Ground state of 5 logarithmic charges on the interval (0, 1) beside 2 fixed charges

5 classical unit charges move on the interval (0, 1), with the pair energy −ln|x − x′|. Each also has the energy U(x) = −2 ln|x| − 5 ln|x − 1|, from a charge 2 fixed at 0 and a charge 5 fixed at 1. Find the lowest energy E₀, and how close small clusters come to it from below.

Bounds are rounded outwards (lower ones down, upper ones up). Gaps come from the printed bounds.

With the order fixed, every term is convex, so the energy lies above its tangent plane and a stationary point is that sector's minimum. Following Stieltjes, let y = Π(x − x_i). The force on x_i from the other mobile charges is y″/(2y′), and must equal U′ = −2/x − 5/(x − 1). So (x² − x)y″ + (14x − 4)y′ vanishes at all 5 zeros of y, and is a multiple of y. The leading power fixes the factor as 90.

The operator acts as x ↦ 14x − 4, x² ↦ 30x² − 10x, x³ ↦ 48x³ − 18x², x⁴ ↦ 68x⁴ − 28x³, x⁵ ↦ 90x⁵ − 40x⁴. Matching powers from the top, each coefficient is the one before times −20/11, −2/3, −3/10, −5/38, −2/45, so y is proportional to the shifted Jacobi polynomial 1881x⁵ − 3420x⁴ + 2280x³ − 684x² + 90x − 4, with zeros at 0.089, 0.202, 0.344, 0.505, 0.678.

The energy needs only symmetric functions. The discriminant Π(x_i − x_j)² is 2⁸·3⁻⁸·11⁻⁷·13³·19⁻⁵, while |y(0)| = 2²·3⁻²·11⁻¹·19⁻¹ and |y(1)| = 3⁻²·13·19⁻¹. So
E₀ = −8 ln 2 + 18 ln 3 + 5.5 ln 11 − 6.5 ln 13 + 9.5 ln 19,
which lies between 38.718267 and 38.718268.

Cluster bounds, for comparison. Averaging over all subsets of m charges, E is 20/(m(m − 1)) times the mean energy of a subset in the weaker field tU, with t = (m − 1)/4. The same equation gives a subset's minimum. The last column is the gap per pair, relative to the unit coupling.
m | t | polynomial | best positions | minimum | factor | lower bound | gap
2 | 1/4 | 99x² − 72x + 8 | 0.137, 0.59 | 3.34824 | 10 | 33.482 | 52%
3 | 1/2 | 165x³ − 180x² + 54x − 4 | 0.111, 0.343, 0.637 | 10.92458 | 10/3 | 36.415 | 23%
4 | 3/4 | 89001x⁴ − 129456x³ + 62640x² − 11520x + 640 | 0.098, 0.25, 0.445, 0.662 | 22.70241 | 5/3 | 37.837 | 8.8%